A sum of squares for the transverse-field Ising model on an infinite stub chain

Each site has a spin ½ with Pauli matrices X, Y, Z, and a string is a product of these. H is the sum of h over all shifts of the site numbers by multiples of 3. Enclose the ground-state energy per cell, e₀, for
  (a) h = −2Z₁Z₂ − 2Z₁Z₃ − 2Z₃Z₄ − 2X₁ − 2X₂ − X₃
  (b) h = Z₁Z₂ − Z₁Z₃ + Z₃Z₄ − 4X₁ − 2X₂ − X₃

Bounds are rounded outwards (lower ones down, upper ones up). Unless stated otherwise, percentages come from the rounded numbers as printed.

(a) Giving each term its own lowest eigenvalue, e₀ ≥ −11. The aim is to write the energy as a constant plus squares A†A, whose means cannot be negative. H is unchanged by shifts. Average the ground state over them, and write ≃ between operators that then have equal means. In A†A, two strings with real coefficients leave a cross term only if they commute, and a relative factor i reverses that. Take
  A₁ = 3Z₁Z₃ + 2iY₁Z₃ − 5iZ₁Y₃ + 3iY₃Z₄ − 5Z₁Z₄
    A₁†A₁ = 72 + 12X₁ − 30X₃ + 18Z₁X₃Z₄ − 30Z₃Z₄ − 20X₁X₃ − 20X₁Z₃Z₄ − 30Z₁Z₄
  A₂ = 8 − 5Z₁Z₂ − 5X₂ + iY₁Z₂
    A₂†A₂ = 115 − 80Z₁Z₂ − 80X₂ − 10X₁ − 10Y₁Y₂
  A₃ = 4 − 3Z₃Z₄ − 2X₄ + iZ₁Y₃
    A₃†A₃ = 30 − 24Z₃Z₄ − 16X₄ − 6Z₁X₃Z₄ ≃ 30 − 24Z₃Z₄ − 16X₁ − 6Z₁X₃Z₄
  A₄ = 5 − 3Z₁Z₃ − Z₃Z₄ − 2X₁ − X₃ − iZ₁Y₂
    A₄†A₄ = 41 − 30Z₁Z₃ − 10Z₃Z₄ − 20X₁ − 10X₃ + 6Z₁Z₄ + 4X₁Z₃Z₄ + 4X₁X₃ + 4Y₁Y₂
Let W = A₁†A₁ + 2A₂†A₂ + 3A₃†A₃ + 5A₄†A₄, and compare it with the energy term by term:
operator | coefficient in W | in 80h
Z₁Z₂ | 2·(−80) = −160 | −160
Z₁Z₃ | 5·(−30) = −150 | −160
Z₃Z₄ | −30 + 3·(−24) + 5·(−10) = −152 | −160
X₁ | 12 + 2·(−10) + 3·(−16) + 5·(−20) = −156 | −160
X₂ | 2·(−80) = −160 | −160
X₃ | −30 + 5·(−10) = −80 | −80
Z₁X₃Z₄ | 18 + 3·(−6) = 0 | 0
X₁X₃ | −20 + 5·4 = 0 | 0
X₁Z₃Z₄ | −20 + 5·4 = 0 | 0
Z₁Z₄ | −30 + 5·6 = 0 | 0
Y₁Y₂ | 2·(−10) + 5·4 = 0 | 0
1 | 72 + 2·115 + 3·30 + 5·41 = 597 | 0
So 80h ≃ W − 597 − 10Z₁Z₃ − 8Z₃Z₄ − 4X₁. As ⟨W⟩ ≥ 0 and no string's mean exceeds 1 in size, e₀ ≥ (−597 − 10 − 8 − 4)/80 = −7.7375.

For an upper bound, take these blocks side by side (unnormalized, with Z = 1 on ↑), repeated every three sites:
  5|↑⟩ + |↓⟩ on site 1, with ⟨X₁⟩ = 5/13, ⟨Z₁⟩ = 12/13
  2|↑⟩ + |↓⟩ on site 2, with ⟨X₂⟩ = 4/5, ⟨Z₂⟩ = 3/5
  7|↑⟩ + |↓⟩ on site 3, with ⟨X₃⟩ = 7/25, ⟨Z₃⟩ = 24/25
A term's mean is the product of its parts' means in the blocks. This gives ⟨h⟩ = −2·(12/13)·(3/5) − 2·(12/13)·(24/25) − 2·(24/25)·(12/13) − 2·(5/13) − 2·(4/5) − 7/25 = −2373/325 ≤ −7.3015.

Hence −7.7375 ≤ e₀ ≤ −7.3015, a gap of 6.0% of the trial energy's depth below the spectrum's mean (at 0). A ring of 12 sites gives −7.356 (uncertified). Of the unrounded lower bound's slack in that ring, in shares rounded to add up, the squares in turn hold 35%, 9%, 14%, 27%, and the leftover terms 15%.

(b) Term by term, e₀ ≥ −10. Average as before. Take
  A₁ = 4 − 4X₃ − 2iY₁Z₃ − Z₃Z₅
    A₁†A₁ = 37 − 32X₃ − 8Z₃Z₅ + 16Y₁Y₃
  A₂ = 4 + Z₁Z₂ − 4X₂
    A₂² = 33 + 8Z₁Z₂ − 32X₂
  A₃ = 2Z₃ + 6Z₄ + Z₅ − 6iY₄
    A₃†A₃ = 77 + 24Z₃Z₄ + 4Z₃Z₅ + 12Z₄Z₅ − 72X₄ ≃ 77 + 24Z₃Z₄ + 4Z₃Z₅ + 12Z₁Z₂ − 72X₁
  A₄ = 3Z₁ − 2Z₃ − 2iY₁ + iY₃
    A₄†A₄ = 18 − 12Z₁Z₃ − 12X₁ − 4X₃ − 4Y₁Y₃
Let W = A₁†A₁ + 3A₂² + 2A₃†A₃ + 4A₄†A₄:
operator | in W | in 48h
Z₁Z₂ | 3·8 + 2·12 = 48 | 48
Z₁Z₃ | 4·(−12) = −48 | −48
Z₃Z₄ | 2·24 = 48 | 48
X₁ | 2·(−72) + 4·(−12) = −192 | −192
X₂ | 3·(−32) = −96 | −96
X₃ | −32 + 4·(−4) = −48 | −48
Z₃Z₅ | −8 + 2·4 = 0 | 0
Y₁Y₃ | 16 + 4·(−4) = 0 | 0
1 | 37 + 3·33 + 2·77 + 4·18 = 362 | 0
So 48h ≃ W − 362. As ⟨W⟩ ≥ 0, e₀ ≥ −181/24 ≥ −7.5417.

For an upper bound, start from the state with X₁ = X₂ = X₃ = 1, repeated every three sites. With c = cos θ and s = sin θ, U = exp(iθG/2) has U†PU = cP + i·sPG if P anticommutes with G. Apply U, with all its repeats, in turn for
  G = Z₃Y₄, c₁ = 40/41, s₁ = −9/41
  G = Z₁Y₃, c₂ = 40/41, s₂ = 9/41
  G = Z₁Y₂, c₃ = 40/41, s₃ = −9/41
Only products of the fixed strings have nonzero means in the starting state, so ⟨Z₁Z₂⟩ = s₃ = −9/41, ⟨Z₁Z₃⟩ = c₁s₂ = 360/1681, ⟨Z₃Z₄⟩ = s₁c₂ = −360/1681, ⟨X₁⟩ = c₁c₂c₃ = 64000/68921, ⟨X₂⟩ = c₃ = 40/41, ⟨X₃⟩ = c₁c₂ = 1600/1681. This gives ⟨h⟩ = −9/41 − 360/1681 − 360/1681 − 4·(64000/68921) − 2·(40/41) − 1600/1681 ≤ −7.2652.

Hence −7.5417 ≤ e₀ ≤ −7.2652, a gap of 3.8% of the trial energy's depth below the spectrum's mean (at 0). A ring of 12 sites gives −7.298. The squares hold 28%, 4%, 34%, 34%.